Barta's bound for the XXZ model on a polyhedron of 4 triangles and 8 quadrilaterals

For 12 spins 1/2, H = Σ (−SᵢˣSⱼˣ − SᵢʸSⱼʸ + SᵢᶻSⱼᶻ) over 22 bonds: the path 1–2–…–12, 1–4, 1–8, 2–4, 2–7, 3–6, 5–8, 5–10, 6–11, 7–12, 9–11, 9–12. Bound the lowest energy E with total Sᶻ = 0, and the step from E to the lowest energy with Sᶻ = 1.

Bounds are rounded outwards (lower ones down, upper ones up) unless marked “about”. Errors and the step's range come from the printed bounds.

Every exchange element is −1/2, though the graph has odd loops, so E ≥ min Hψ/ψ for any ψ > 0 on the 924 configurations with 6 spins down. If a counts antiparallel bonds, ψ = 1 has Hψ/ψ = 5.5 − a. As a is at most 20 and averages 22×2×6×6/(12×11) = 12, −14.5 ≤ E ≤ −6.500.

Take ψ = tᵃ with t = 1.25. Exchanging an antiparallel bond's spins adds −½t^(the change in a) to the diagonal energy. The worst configuration at each a:
a | configurations | down spins of the worst | Hψ/ψ
20 | 2 | {1,3,5,7,9,11} | −4.5 − ½(8t⁻³ + 4t⁻⁴ + 4t⁻⁵ + 4t⁻⁶) ≥ −8.547
17 | 16 | {1,3,5,7,9,10} | −3 − ½(t³ + 1 + t⁻¹ + 2t⁻² + 6t⁻³ + 4t⁻⁴ + t⁻⁵ + t⁻⁶) ≥ −8.167
16 | 24 | {2,4,5,7,9,11} | −2.5 − ½(4t + 6t⁻² + 6t⁻³) ≥ −8.456
15 | 40 | {1,3,6,7,9,10} | −2 − ½(t² + 2t + 1 + 5t⁻¹ + 4t⁻² + 2t⁻³) ≥ −8.324
14 | 128 | {1,2,6,7,9,10} | −1.5 − ½(t² + 4t + 2 + 4t⁻¹ + 3t⁻²) ≥ −8.342
13 | 192 | {2,4,5,7,9,10} | −1 − ½(t³ + t² + 4t + 3 + 2t⁻¹ + 2t⁻²) ≥ −8.198
12 | 154 | {2,3,7,8,9,10} | −0.5 − ½(4t² + 8t) ≥ −8.625
11 | 136 | {3,5…9} | −½(t⁵ + t⁴ + 2t² + 4t + 1 + 2t⁻¹) ≥ −8.110
10 | 136 | {1,5,6,7,8,10} | 0.5 − ½(2t⁴ + 2t³ + 2t² + 4t) ≥ −7.958
9 | 56 | {1,2,5,6,7,8} | 1 − ½(t⁶ + t⁵ + t⁴ + t³ + 3t + 2) ≥ −7.506
8 | 24 | {1,4,5,8,9,10} | 1.5 − ½(2t⁶ + 4t³ + 2t²) ≥ −7.784
7 | 8 | {2…7} | 2 − ½(t⁶ + 4t³ + 2t²) ≥ −5.377
6 | 8 | {1…6} | 2.5 − ½(2t⁴ + 2t³ + 2t²) ≥ −3.458
So E ≥ −8.625. Raising t worsens the row a = 12, and lowering it a = 20. Numerically, those values of a hold 8.0% and 10% of the true state's weight.

For comparison, H is half the sum of the stars of 3 and 4 bonds around every site, with the minima −(3 + 2)/4 and −(4 + 2)/4, so E ≥ ½(−4×1.25 − 8×1.5) = −8.5.

The eigenvector certifies −7.84958 ≤ E ≤ −7.84957. Barta's and Rayleigh's bounds, each optimized, with parameters counted after symmetry and errors relative to that upper end:
  tᵃ (1 parameter): −8.593 (9.5%) and −7.726 (1.6%)
  a factor per bond (5 parameters): −8.368 (6.6%) and −7.762 (1.1%)
  + pairs at distance 2 (11 parameters, 0.1 s): −8.248 (5.1%) and −7.818 (0.40%)
  + all pairs (12 parameters): −8.214 (4.6%) and −7.819 (0.39%)
Rayleigh's best t is about 1.318, and at its unrounded value Barta's bound is about −10.1.

With 5 spins down, such functions give [−7.619, −7.331]. So by them alone the step lies between −7.619 + 7.819 = 0.2 and −7.331 + 8.214 = 0.883. That sector's eigenvector certifies [−7.34435, −7.34434], and the two eigenvectors narrow the difference to [0.50522, 0.50524].